Ising model on the hyperkagome lattice, with J₁, J₂′ and J₂‴

The infinite hyperkagome lattice has sites (1,−1,−1), (2,0,−1), (−1,1,−1), (1,0,0), (0,1,0), (−1,2,0), (−1,−1,1), (0,0,1), (2,2,1), (0,−1,2), (2,1,2), (1,2,2), repeated with periods (4,0,0), (0,4,0) and (0,0,4), with metric R² = x² + y² + z². Each site has a spin σ = ±1, and H = Σ J σᵢσⱼ, counting each pair once, with couplings labelled by symmetry class.

class | R² | example | pairs per site
1 | 2 | (1,0,0) to (0,1,0) | 2
2′ | 6 | (1,0,0) to (−1,−1,1) | 1
2‴ | 6 | (1,0,0) to (2,2,1) | 1

Bound the ground-state energy per site, E₀, for (J₁, J₂′, J₂‴) = (−2, 1, 1), (2, 1, 1), (5, −1, 2), (3, −1, −2) and (4, −1, −1).

With spatial averages C = ⟨σᵢσⱼ⟩, the energy per site is E = 2J₁C₁ + J₂′C₂′ + J₂‴C₂‴. An inequality that holds in every state of a small cluster can be averaged over all the cluster's symmetry images. That makes it a linear constraint on these moments in any configuration, periodic or not. Below, a, b, c, … are the values on a cluster's sites, in order, and brackets give the classes of their pairs. Each step adds a constraint that the last optimum violates, and minimizes E again. The steps were picked from a wider search, with the final certificate known.

For (−2, 1, 1), E = −4C₁ + C₂′ + C₂‴. Term by term, E ≥ −6 at the moments (C₁, C₂′, C₂‴) = (1, −1, −1).
On the triangle a (1,−1,−1), b (1,0,0), c (0,1,0) [ab, bc in class 1; ac in 2′], ⟨(a−b+c)²⟩ = 3 − 4C₁ + 2C₂′ ≥ 1, as the sum is odd, so L₁ = 1 − 2C₁ + C₂′ ≥ 0. It was −2 at the last optimum; now linear programming gives E ≥ −4 at (1, 1, −1).
On the rectangle a (0,1,0), b (0,0,1), c (−2,1,2), d (−2,2,1) [ab, cd in 1; da in 2′; bc in 2‴], one of a = b, b ≠ c, c = d, d = a must fail. Their failure rates obey 2(1 − C₁)/2 + (1 + C₂‴)/2 + (1 − C₂′)/2 ≥ 1, or L₂ = 2 − 2C₁ − C₂′ + C₂‴ ≥ 0. It was −2; now E ≥ −3 at (1/2, 0, −1).
On a (−1,2,0), b (0,1,0), c (1,0,0), d (2,2,1), e (3,2,0), f (1,3,−1) [ab, bc, de in 1; cd, ef, fa in 2‴], one of a = b, b = c, c ≠ d, d = e, e ≠ f, f ≠ a must fail. Their failure rates obey 3(1 − C₁)/2 + 3(1 + C₂‴)/2 ≥ 1, or L₃ = 4 − 3C₁ + 3C₂‴ ≥ 0. It was −1/2; now E ≥ −26/9 at (5/9, 1/9, −7/9).
The certificate is E + 26/9 = (4/3)L₁ + (1/3)L₂ + (2/9)L₃, in which no term is negative. From above, a search of periodic cells suggests σ = −1 only at (2,2,−3), (2,1,−2), (1,2,−2), (2,0,−1), (3,1,−1), (1,3,−1), (1,0,0), (0,1,0), (0,0,1), (3,1,3), (0,1,4), (3,2,4), (0,0,5), (2,2,5), (3,3,5), (1,2,6), (0,3,6), (1,3,7), with periods (4,0,0), (0,4,0), (0,0,12) (36-site cell). Per cell 16 of 72, 16 of 36 and 32 of 36 pairs are antiparallel, which matches the optimum, so E₀ = −26/9.
Relative to the ordering energy (a uniformly random configuration’s energy minus this one’s), 26/9, the gap went 108%, 38%, 3.8%, 0, and dropping one constraint reopens it to 85% (L₁), 15% (L₂) or 3.8% (L₃). For general couplings the multipliers are (J₂′ − 2J₁ − J₂‴)/3 on L₁, (−2J₁ − 2J₂′ − J₂‴)/3 on L₂ and (2J₁ + 2J₂′ + 4J₂‴)/9 on L₃. Varying J₂′ alone, the proof holds for 0 ≤ J₂′ ≤ 3/2. Below 0 the structure is beaten by σ = +1 everywhere, with moments (1, 1, 1). Above 3/2 it is beaten by σ = −1 only at (3,2,0), (2,2,1), (2,1,2), (1,2,2), (2,0,3), (3,1,3), with periods (4,0,0), (0,4,0), (0,0,4) (12-site cell), with moments (1/3, −1/3, −1).

For (2, 1, 1), E = 4C₁ + C₂′ + C₂‴. With L₁ to L₃, E ≥ −6 at (−1, −1, −1).
On (1,0,0), (0,1,0), (0,0,1) [all pairs in class 1], (a+b+c)² ≥ 1 gives L₄ = 1 + 3C₁ ≥ 0. It was −2; now E ≥ −10/3 at (−1/3, −1, −1).
On the sites of L₁, (a+b+c)² ≥ 1 gives L₅ = 1 + 2C₁ + C₂′ ≥ 0. It was −2/3; now E ≥ −8/3 at (−1/3, −1/3, −1).
The certificate is E + 8/3 = (2/3)L₄ + L₅ + (1 + C₂‴). Take σ = −1 only at (0,−1,−2), (1,2,−2), (0,3,−2), (2,5,−2), (2,0,−1), (3,−2,0), (1,0,0), (3,2,0), (1,4,0), (0,5,0), (0,0,1), (3,3,1), (1,2,2), (2,5,2), (1,−1,3), (2,0,3), (3,1,3), (1,3,3), (3,5,3), (0,5,4), (2,−2,5), (0,0,5), (2,2,5), (3,3,5), with periods (4,0,0), (0,8,0), (0,0,8) (48-site cell). Per cell 64 of 96, 32 of 48 and 48 of 48 pairs are antiparallel, which matches the optimum, so E₀ = −8/3.
Relative to the ordering energy, 8/3, the gap went 125%, 25%, 0, and dropping one constraint reopens it to 50% (L₄) or 25% (L₅). The simpler choice of σ = −1 only at (1,0,0), (3,2,0), (3,3,1), (2,1,2), (1,2,2), (0,3,2), with periods (4,0,0), (0,4,0), (0,0,4) (12-site cell) has moments (−1/3, 1/3, −1), so the certificate's nonzero term is L₅ = 2/3, and it lies 2/3 above the lower bound.

For (5, −1, 2), E = 10C₁ − C₂′ + 2C₂‴. With L₁ to L₅, E ≥ −19/3 at (−1/3, 1, −1).
On the rectangle a (0,1,0), b (−2,2,1), c (−2,1,2), d (0,0,1) [bc, da in 1; ab in 2′; cd in 2‴], one of a = b, b ≠ c, c ≠ d, d ≠ a must fail. Their failure rates obey (1 − C₂′)/2 + 2(1 + C₁)/2 + (1 + C₂‴)/2 ≥ 1, or L₆ = 2 + 2C₁ − C₂′ + C₂‴ ≥ 0. It was −2/3; now E ≥ −17/3 at (−1/3, 1/3, −1).
The certificate is E + 17/3 = (8/3)L₄ + L₆ + (1 + C₂‴). Take σ = −1 only at (1,0,0), (3,2,0), (3,3,1), (2,1,2), (1,2,2), (0,3,2), with periods (4,0,0), (0,4,0), (0,0,4) (12-site cell). Per cell 16 of 24, 4 of 12 and 12 of 12 pairs are antiparallel, which matches the optimum, so E₀ = −17/3.
Relative to the ordering energy, 17/3, the gap went 12%, 0, and dropping one constraint reopens it to 59% (L₄) or 12% (L₆). For general couplings the multipliers are (2J₁ + 2J₂′)/3 on L₄, −J₂′ on L₆ and J₂′ + J₂‴ on (1 + C₂‴). Varying J₂′ alone, the proof holds for −2 ≤ J₂′ ≤ 0. Below −2 the structure is beaten by σ = −1 only where 2x + z ≡ 0, 1 mod 4 (12-site cell), with moments (−1/3, 1, −1/3).

For (3, −1, −2), E = 6C₁ − C₂′ − 2C₂‴. With L₁ to L₆, E ≥ −5 at (−1/3, 1, 1).
On a (3,1,−1), b (4,0,1), c (2,1,2), d (0,0,1), e (0,1,0), f (1,2,−2) [de in 1; ab, fa in 2′; bc, cd, ef in 2‴], one of a = b, b = c, c = d, d ≠ e, e = f, f = a must fail. Their failure rates obey 2(1 − C₂′)/2 + 3(1 − C₂‴)/2 + (1 + C₁)/2 ≥ 1, or L₇ = 4 + C₁ − 2C₂′ − 3C₂‴ ≥ 0. It was −4/3; now E ≥ −13/3 at (−1/3, 1/3, 1).
The certificate is E + 13/3 = (11/6)L₄ + (1/2)L₇ + (1/2)(1 − C₂‴). Take σ = −1 only at (0,−1,−2), (1,2,−2), (0,3,−2), (1,−1,−1), (3,1,−1), (2,4,−1), (3,5,−1), (3,−2,0), (0,1,0), (0,0,1), (3,3,1), (0,4,1), (2,1,2), (1,2,2), (2,5,2), (1,−1,3), (2,4,3), (3,−2,4), (1,0,4), (0,1,4), (1,4,4), (2,−2,5), (2,2,5), (3,3,5), with periods (4,0,0), (0,8,0), (0,0,8) (48-site cell). Per cell 64 of 96, 16 of 48 and 0 of 48 pairs are antiparallel, which matches the optimum, so E₀ = −13/3.
Relative to the ordering energy, 13/3, the gap went 15%, 0, and dropping one constraint reopens it to 64% (L₄) or 15% (L₇). As C₂′ = 1/3 + (1/6)L₄ − (1/2)L₇ + (3/2)(1 − C₂‴), any configuration within ε of E₀ has 1/3 − ε ≤ C₂′ ≤ 1/3 + 3ε.

For (4, −1, −1), E = 8C₁ − C₂′ − C₂‴. With L₁ to L₇, E ≥ −38/9 at (−1/3, 1, 5/9).
On a (2,0,−1), b (0,−1,−2), c (−1,1,−1), d (0,0,1), e (2,1,2), f (3,3,1), g (3,2,0) [fg in 1; ab, cd, ef, ga in 2′; bc, de in 2‴], one of a = b, b = c, c = d, d = e, e = f, f ≠ g, g = a must fail. Their failure rates obey 4(1 − C₂′)/2 + 2(1 − C₂‴)/2 + (1 + C₁)/2 ≥ 1, or L₈ = 5 + C₁ − 4C₂′ − 2C₂‴ ≥ 0. It was −4/9; now E ≥ −25/6 at (−1/3, 5/6, 2/3).
On a (2,1,−2), b (1,−1,−1), c (2,0,−1), d (3,1,−1), e (1,0,0), f (0,1,0), g (4,1,0), k (3,2,0), l (0,0,1), m (2,2,1), o (3,3,1), p (2,1,2), r (1,2,2), add these lines, whose means follow the arrows:
  4(ad + dg) + 2(ac + cd + dk + gk) + bc + be + ko + mo − (ef + mp) → 18C₁
  −(bf + op) − 6ck − 7(ae + gm) → −22C₂′
  −3(fr + lp) − 6em → −12C₂‴
  2(cf + kp) + ak + cg − (ab + go) − 2(de + dm) → 0, in a further class 2, with R² = 6
  af + gp − (cm + ek) → 0, in a further class 3, with R² = 8
  6ag − 3(cl + kr) → 0, in a further class 3′, with R² = 8
Over 2¹³ states the least sum is −32, so L₉ = 16 + 9C₁ − 11C₂′ − 6C₂‴ ≥ 0. It was −1/6; now E ≥ −262/63 at (−1/3, 17/21, 43/63).
The certificate is E + 262/63 = (22/9)L₄ + (5/21)L₇ + (1/21)L₉. Take σ = −1 only at (2,0,−1), (3,1,−1), (3,2,0), (2,−2,1), (0,0,1), (3,3,1), (1,−2,2), (2,1,2), (0,3,2), (1,−1,3), (1,0,4), (0,1,4), with periods (4,0,0), (0,4,4), (0,4,−4) (24-site cell). Per cell 32 of 48, 0 of 24 and 8 of 24 pairs are antiparallel, and the moments are (−1/3, 1, 1/3), so −262/63 ≤ E₀ ≤ −4. The gap, (5/21)·(2/3) = 10/63, comes from L₇ = 2/3. The search did not close it.
Relative to the ordering energy, 4, the gap went 5.6%, 4.2%, 4.0%, and dropping one constraint widens it to 86% (L₄), 7.6% (L₇) or 4.2% (L₉). The simpler choice of σ = −1 only at (1,0,0), (0,1,0), (2,2,1), (1,2,2), (0,3,2), (3,1,3), with periods (4,0,0), (0,4,0), (0,0,4) (12-site cell) has moments (−1/3, −1/3, 1), so the certificate's nonzero terms are L₇ = 4/3 and L₉ = 32/3, and it lies (5/21)·(4/3) + (1/21)·(32/3) = 52/63 above the lower bound.

The searches whose results were kept took 0.4 s.